Lehmann's bounds on four ¹Σ⁺ levels of CHeH⁷⁺ (line with spacings R and 2R, R = 0.8 bohr)

Two electrons move in the continuum around fixed nuclei: He, H and C lie on a line in that order, with spacings R and 2R, where R = 0.8. In atomic units Ĥ = h₁ + h₂ + 1/r₁₂, with h = −∇²/2 − 2/r_He − 1/r_H − 6/r_C. Energies omit the nuclear repulsion, 2/0.8 + 6/1.6 + 12/2.4 = 11.25. The point group is C∞v, of whose rotations about the z axis only multiples of 45° are used to sort the states. In the sector ¹Σ⁺ (totally symmetric), the levels are E₀ ≤ E₁ ≤ …, with each multiplet counted once. Enclose the lowest few together.

Energy bounds are rounded outwards (lower ones and ρ down, upper ones up), and certified gaps are rounded up. Heights above E₀ and their percentages come from the printed bounds.

The states of h below −2.6 are counted by the eigenvalues above 1 of its Birman–Schwinger kernel. Expanding that in 1518 Sturmians, with a bound on the rest, shows that eigenvalue number 19 is at most 0.947, so there are only 18: 8×σ + 4×π + δ. Gaussian orbitals |i⟩ approximate those, and 3×π + 7×σ + δ more allow for correlation. Bounds on their residuals prove h ≥ Σ eᵢ|i⟩⟨i| − 2.6(1 − P), where P projects on all 33. These are the main ones used below, with their radius about the centre of charge, their mean inverse distance from each kind of centre (which shows where they sit) and their e:

orbital | √⟨r²⟩ | ⟨1/r_He⟩ | ⟨1/r_H⟩ | ⟨1/r_C⟩ | e
1σ | 0.765 | 0.42 | 0.63 | 6.00 | −19.463
2σ | 0.986 | 0.85 | 1.27 | 1.14 | −6.654
3σ | 1.48 | 1.69 | 1.25 | 0.83 | −5.711
4σ | 1.5 | 0.35 | 0.48 | 1.54 | −5.660
5σ | 1.6 | 1.17 | 1.18 | 0.77 | −3.749
6σ | 1.9 | 0.53 | 0.61 | 0.68 | −3.334
7σ | 2.6 | 0.27 | 0.34 | 0.72 | −2.847

Without repulsion a configuration has its bare energy, the sum of its e. A state with an electron outside P is only known to lie above −19.463 − 2.6 = −22.063, a ceiling on every bound from these orbitals. Bazley's projection restores part of the repulsion: by Cauchy–Schwarz, 1/r₁₂ is at least the operator that is (Q r₁₂ Q)⁻¹ on a set Q of configurations and 0 elsewhere, so that replacement lowers every level.

Alone in Q, a configuration is lifted by 1/⟨r₁₂⟩, which is less than its true ⟨1/r₁₂⟩, while the others stay at their bare energies. The lowest few are:

sector | configuration | bare | ⟨r₁₂⟩ | bare + 1/⟨r₁₂⟩ | ⟨1/r₁₂⟩
¹Σ⁺ | (1σ)² | −19.463 − 19.463 = −38.926 | 0.3646 | −36.18 | 3.75
¹Σ⁺ | 1σ 2σ | −19.463 − 6.654 = −26.117 | 1.258 | −25.32 | 1.13
¹Σ⁺ | 1σ 3σ | −19.463 − 5.711 = −25.174 | 1.856 | −24.64 | 0.833
¹Σ⁺ | 1σ 4σ | −19.463 − 5.660 = −25.123 | 0.9390 | −24.06 | 1.49
¹Σ⁺ | 1σ 5σ | −19.463 − 3.749 = −23.212 | 1.865 | −22.68 | 0.777
¹Σ⁺ | 1σ 6σ | −19.463 − 3.334 = −22.797 | 1.991 | −22.29 | 0.666
¹Σ⁺ | 1σ 7σ | −19.463 − 2.847 = −22.310 | 2.002 | −21.81 | 0.707

That projection supplies a ρ ≤ Eₙ. Take the lowest n Ritz functions ψ of K correlated Gaussians, with upper bounds λ and residuals r = (Ĥ − λ)ψ. If their matrix of (Ĥ − x)(Ĥ − ρ) has k negative eigenvalues, then at least k levels lie between x and ρ, so Eₙ₋ₖ > x. That is Lehmann's bound. Even with half its kinetic energy, h is certified to stay above −42. So with T the electrons' kinetic energy and any s > 0, Ĥ + c ≥ (T + s)/2 for c = 84 + s/2. Dividing the product by Ĥ + c gives a weighted bound, in which (ρ + c)μ takes the place of ‖r‖² when x is near λ, for a certified μ ≥ 2⟨r|(T + s)⁻¹|r⟩. For comparison, "one by one" estimates the gap from applying that to single functions from the top down, each taking as its ρ the better of the result for the level above and Bazley's bound on it.

¹Σ⁺ has 15·16/2 (σ⊗σ) + 7·8/2 (π⊗π) + 2·3/2 (δ⊗δ) = 151 configurations. With Q made from the lowest orbitals:

orbitals | size of Q | E₀ ≥ | E₁ ≥ | E₂ ≥ | E₃ ≥ | E₄ ≥
1 | 1 | −36.184 | −26.117 | −25.174 | −25.123 | −23.212
2 | 3 | −36.166 | −25.315 | −25.174 | −25.123 | −23.212
4 | 4 | −36.160 | −25.313 | −25.174 | −25.123 | −23.212
5 | 7 | −36.144 | −25.293 | −25.123 | −24.452 | −23.212
8 | 13 | −36.096 | −25.292 | −24.458 | −24.003 | −23.212
12 | 25 | −36.079 | −25.282 | −24.393 | −23.995 | −22.590
18 | 47 | −36.065 | −25.280 | −24.387 | −23.952 | −22.584
25 | 84 | −35.981 | −25.267 | −24.349 | −23.878 | −22.553
33 | 151 | −35.581 | −25.247 | −24.279 | −23.786 | −22.485

Take n = 4, ρ = −22.485, s = 20 and c = 94. In brackets is each Ritz value's gap to its weighted lower bound, with both rounded outwards:

K | λ₀ | λ₁ | λ₂ | λ₃ | seconds
8 | −34.643 (40.153) | −24.508 (41.365) | −23.402 (28.369) | −22.957 (18.830) | 0.4
16 | −35.261 (6.496) | −25.011 (12.897) | −23.994 (12.131) | −23.526 (10.181) | 0.8
32 | −35.312 (0.194) | −25.190 (3.515) | −24.189 (2.534) | −23.719 (2.377) | 1.5
64 | −35.323 (0.034) | −25.229 (0.205) | −24.240 (0.431) | −23.741 (0.452) | 4.8
128 | −35.3253 (0.0026) | −25.233 (0.025) | −24.244 (0.048) | −23.745 (0.034) | 15
256 | −35.32545 (0.00030) | −25.2333 (0.0046) | −24.2454 (0.0072) | −23.7453 (0.0057) | 53

At K = 256, the certified gaps compare with the estimates from the matrix's diagonal alone:

level | ‖r‖²/(ρ − λ) | unweighted gap | μ(ρ + c)/(ρ − λ) | weighted gap | one by one
E₀ | 12.5/12.84045 ≈ 0.97 | 1.1 | 5.17×10⁻⁵·71.515/12.84045 ≈ 0.00029 | 0.00030 | 0.00035
E₁ | 13.0/2.7483 ≈ 4.7 | 7.8 | 0.000174·71.515/2.7483 ≈ 0.0045 | 0.0046 | 0.013
E₂ | 15.0/1.7604 ≈ 8.5 | 8.0 | 0.000175·71.515/1.7604 ≈ 0.0071 | 0.0072 | 0.025
E₃ | 10.8/1.2603 ≈ 8.6 | 6.1 | 9.98×10⁻⁵·71.515/1.2603 ≈ 0.0057 | 0.0057 | 0.0057

level | leading configurations (uncertified) | best enclosure | height above E₀
E₀ | (1σ)² 99% | [−35.32575, −35.32545] | —
E₁ | 1σ 2σ 80%, 1σ 3σ 19% | [−25.2379, −25.2333] | [10.08755, 10.09245] (±0.024%)
E₂ | 1σ 3σ 75%, 1σ 2σ 17% | [−24.2526, −24.2454] | [11.07285, 11.08035] (±0.034%)
E₃ | 1σ 4σ 94% | [−23.7510, −23.7453] | [11.57445, 11.58045] (±0.026%)